The saturation field of the Hubbard model on the diamond lattice

Spin-½ electrons move on an infinite three-dimensional lattice with sites A and B in each cell. Each cell's bonds, with the far end's cell offset in brackets, are A–B, B–A(1,0,0), B–A(0,1,0), B–A(0,0,1). Each site has four bonds.

  H = −Σ_bonds t T_ij + Σ_sites (U/2) q_i²,

with T_ij = Σ_σ (c†_iσ c_jσ + h.c.) and q_i = n_i − 1. Here t = 1 and U = 12. There is n = 1 electron per site. A field adds −ω times the total Sᶻ. What is the least ω = ω_c at which the state with all spins up is a ground state?

Bounds are rounded outwards (lower ones down, upper ones up), and Lanczos's values of Δ up; a tiny safety margin can shift even round values. Percentages come from the printed bounds.

A lower bound on ω_c. The polarized state cannot hop, and is an eigenstate of H with energy 0 per site. If one flipped spin changes H by Δ, a dilute gas of them wins for ω < −Δ. Apply S⁻_A − S⁻_B, summed over the cells R with phase exp(ik·R) at k = (0, 0, 0). Lanczos's recursion from this state has the diagonal elements 0, 12, 12, 12, 12 and squared couplings 16, 12, 20, 13.6. Two vectors give Δ = 6 − √(36 + 16) ≤ −1.2111, and further ones −1.2915, −1.3023 and −1.3034.
A larger basis has every configuration, up to translation, that H reaches in a few steps from a flip within one site. With 82 of them, the lowest Δ is about −1.302 at k = (0, 0, 0), −1.171 at (0, 0, π/2), −0.986 at (0, 0, π), −1.118 at (0, π/2, π/2), −0.666 at (0, π, π), −1.089 at (2π/3, 2π/3, 2π/3) and −0.666 at (π, π/2, −π/2). At k = (0, 0, 0) the proved bounds are:
steps | configurations | ω_c is at least
1 | 10 | 1.2111
2 | 34 | 1.2915
3 | 82 | 1.3023
4 | 166 | 1.3034
6 | 478 | 1.3035
Going on to 726 configurations adds nothing at this precision.
The flip can also fall apart. A hole at k = (0, 0, 0) changes H by at most 2.0000, and a distant down electron at k = (0, 0, 0) by at most 2.0000, which together prove nothing.

An upper bound. Spread the terms of one cell of H − ωSᶻ over equivalent places in a cluster operator h. The whole is then a positive sum of symmetric copies of h, so if all spins up is lowest in each, it is an exact ground state. The table has the least ω for which this was proved, with each type of term's total shared equally and with the shares optimized. All sites are equivalent. Sites are named by position, so B100 is site B of cell (1,0,0).
row | sites | bonds | equal weights | optimized | excess over 1.3035 | seconds
(a) | A000 B000 | 1 | 4.001 | 4.001 | 207% | <0.1
(b) | A000 B000 A001 | 2 | 3.709 | 2.929 | 125% | <0.1
(c) | A000 B000 A001 A010 | 3 | 4.001 | 2.363 | 81% | <0.1
(d) | A000 B000 A001 A010 A100 | 4 | 4.421 | 2.001 | 54% | 0.1
(e) | B000 A001 B001 A010 B010 A011 | 6 | 2.438 | 2.438 | 87% | 0.3
(f) | A000 B000 A001 B001 A010 A100 | 5 | 4.216 | 1.908 | 46% | 0.6
(g) | A001 B001 B010 A011 B100 A101 A110 | 7 | 2.685 | 2.110 | 62% | 2
(h) | A001 B001 A002 B010 A011 B011 A101 | 6 | 4.172 | 1.831 | 40% | 2

Row (a), with sites numbered from 1 as listed, has bonds 12. At ω = 4.01, take
  h = −4 T_12 + 12(q_1² + q_2²)/2 − 8.02(Sᶻ_1 + Sᶻ_2)/2.
All spins up has −4.01. With Sᶻ lower by ½, 1, 3/2, … the lowest levels exceed that by about 4.01, 0.01, 8.02, 8.02. So ω_c ≤ 4.01. The table's 4.001 has a separate certificate, not shown, with less rounded coefficients.

Row (b) has bonds 12 23. At ω = 2.93, take
  h = −4(T_12 + T_23)/2 + 2.536(q_1² + q_3²)/2 + 9.464 q_2² − 2.931(Sᶻ_1 + Sᶻ_3)/2 − 2.929 Sᶻ_2.
All spins up has −2.93. The levels exceed that by about 1.18, 0.001, 1.48, 1.21, 5.44, 5.86. So ω_c ≤ 2.93. The table's 2.929 has a separate certificate.

Row (d) has bonds 12 23 24 25. At ω = 2.01, take
  h = −4(T_12 + T_23 + T_24 + T_25)/4 + 3(q_1² + q_3² + q_4² + q_5²)/4 + 9 q_2² − 2.016(Sᶻ_1 + Sᶻ_3 + Sᶻ_4 + Sᶻ_5)/4 − 2.004 Sᶻ_2.
All spins up has −2.01. The levels exceed that by about 0.58, 0.004, 0.73, 0.34, 1.12, 0.72, 1.58, 1.13, 4.02, 4.02. So ω_c ≤ 2.01. The table's 2.001 has a separate certificate.

Row (f) has bonds 12 23 25 26 34. At ω = 1.92, take
  h = −2.591(T_12 + T_25 + T_26)/3 − 1.169 T_23 − 0.24 T_34 + 1.801(q_1² + q_5² + q_6²)/3 + 8.489 q_2² + 1.744 q_3² − 0.034 q_4² − 1.218(Sᶻ_1 + Sᶻ_5 + Sᶻ_6)/3 − 1.783 Sᶻ_2 − 0.706 Sᶻ_3 − 0.133 Sᶻ_4.
All spins up has −1.92. The levels exceed that by about 0.002, 0.004, 0.02, 0.09, 0.31, 0.37, 0.63, 0.69, 1.09, 1.23, 3.69, 3.84. So ω_c ≤ 1.92. The table's 1.908 has a separate certificate.

Row (h) is best, and equal weights reach only 2.438. Result: 1.3035 ≤ ω_c ≤ 1.831. So no larger complex can lie more than 0.5275 per flip below the best of the trial states. The upper bound comes from row (h), by a separate certificate that is not shown.